Weighted Anderson clusters for the spin-2 Heisenberg chain with biquadratic exchange

Each site n ∈ ℤ has a spin Sₙ of length 2 (ħ = 1), and

H = Σₙ [Sₙ·Sₙ₊₁ − 0.5 (Sₙ·Sₙ₊₁)²].

Bound the ground-state energy per site, e, by sharing each coupling among its copies in a finite cluster, equally and then optimally.

Gaps come from the printed, rounded bounds.

If the translates of K add up to H, then e is at least K's lowest level. All bounds are verified and rounded outwards. On S₁…S₄, equal shares give

K = (1/3) (S₁·S₂ + S₂·S₃ + S₃·S₄) − (1/6) [(S₁·S₂)² + (S₂·S₃)² + (S₃·S₄)²].

The lowest sectors of K begin at −19.058 for total spin 0 (5 multiplets), −17.847 for 1 (12), −15.968 for 2 (16) and −13.933 for 3 (17). So e ≥ −19.058.

The lowest multiplet has ⟨S₁·S₂⟩ = −5.67, ⟨S₂·S₃⟩ = −3.27 and ⟨S₃·S₄⟩ = −5.67; ⟨(S₁·S₂)²⟩ = 32.79, ⟨(S₂·S₃)²⟩ = 19.53 and ⟨(S₃·S₄)²⟩ = 32.79. To first order, moving part of a positive coupling to a copy with a higher mean, or of a negative coupling to a copy with a lower mean, raises the level. Optimizing and rounding gives

K = 0.25 S₁·S₂ + 0.5 S₂·S₃ + 0.25 S₃·S₄ − 0.125 (S₁·S₂)² − 0.25 (S₂·S₃)² − 0.125 (S₃·S₄)².

The lowest sectors of K begin at −18.305003 for total spin 0, −17.751 for 1, −16.807 for 2 and −15.873 for 3. So e ≥ −18.306.

Matrix-product states of bond dimension χ give e ≤ −16.164 (χ = 2), −16.881 (χ = 4), −17.055 (χ = 8), −17.102 (χ = 16), −17.115 (χ = 32) and −17.117 (χ = 48). The table has each cluster's lower bound with equal shares, that level's total spin, and the bound with optimized shares. A gap is the distance to −17.117 as a fraction of that bound's depth below the infinite-temperature energy of −6.

cluster | states | equal shares | total spin | gap | optimized | gap | time
S₁S₂ | 25 | −24 | 0 | 62% | −24 | 62% | 0.01 s
S₁S₂S₃ | 125 | −18.306 | 2 | 11% | −18.306 | 11% | 0.02 s
S₁…S₄ | 625 | −19.058 | 0 | 17% | −18.306 | 11% | 0.04 s
S₁…S₅ | 3125 | −17.900 | 2 | 7.0% | −17.606 | 4.4% | 0.2 s
S₁…S₆ | 15625 | −18.173 | 0 | 9.5% | −17.604 | 4.4% | 1 s

So −17.604 ≤ e ≤ −17.117. The lower bound comes from the row S₁…S₆, by a separate certificate that is not printed. On S₁…S₅ optimizing gains 0.294. With the rest kept equal, reweighting Sₙ·Sₙ₊₁ alone recovers 92% of the unrounded gain; (Sₙ·Sₙ₊₁)² alone, 97% (separate gains need not add up).

On S₁…S₆, the rounded shares below, listed from left to right, prove e ≥ −17.612. This cluster's −17.604 in the table above uses the shares before rounding. At the optimum, some state of the lowest level gives all copies of a term one mean. The means are uncertified.

term | copies' means at equal shares | new shares | common mean at the optimum | trial state
Sₙ·Sₙ₊₁ | −5.57, −3.65, −5.28, −3.65, −5.57 | 0.03, 0.25, 0.44, 0.25, 0.03 | −4.777 | −4.680
(Sₙ·Sₙ₊₁)² | 31.77, 20.70, 29.33, 20.70, 31.77 | −0.05, −0.12, −0.16, −0.12, −0.05 | 25.653 | 24.874

Periodic rings have the uncertified energies per site −18.3050 for 4 sites (below [−17.604, −17.117]), −15.4378 for 5 (above) and −17.5992 for 6 (inside).

With coupling J on (Sₙ·Sₙ₊₁)², the cluster S₁…S₄ has these rounded best shares. The upper bounds use χ ≤ 16.

J | equal-share bound | shares of Sₙ·Sₙ₊₁ | (Sₙ·Sₙ₊₁)² | e ≥ | e ≤
−0.25 | −12 | 0.25, 0.5, 0.25 | −0.0625, −0.125, −0.0625 | −11.626 | −10.903
−0.75 | −26.170 | 0.25, 0.5, 0.25 | −0.1875, −0.375, −0.1875 | −25.009 | −23.323
−1 | −33.308 | 0.25, 0.5, 0.25 | −0.25, −0.5, −0.25 | −31.726 | −29.559
−1.5 | −47.620 | 0.25, 0.5, 0.25 | −0.375, −0.75, −0.375 | −45.182 | −42.055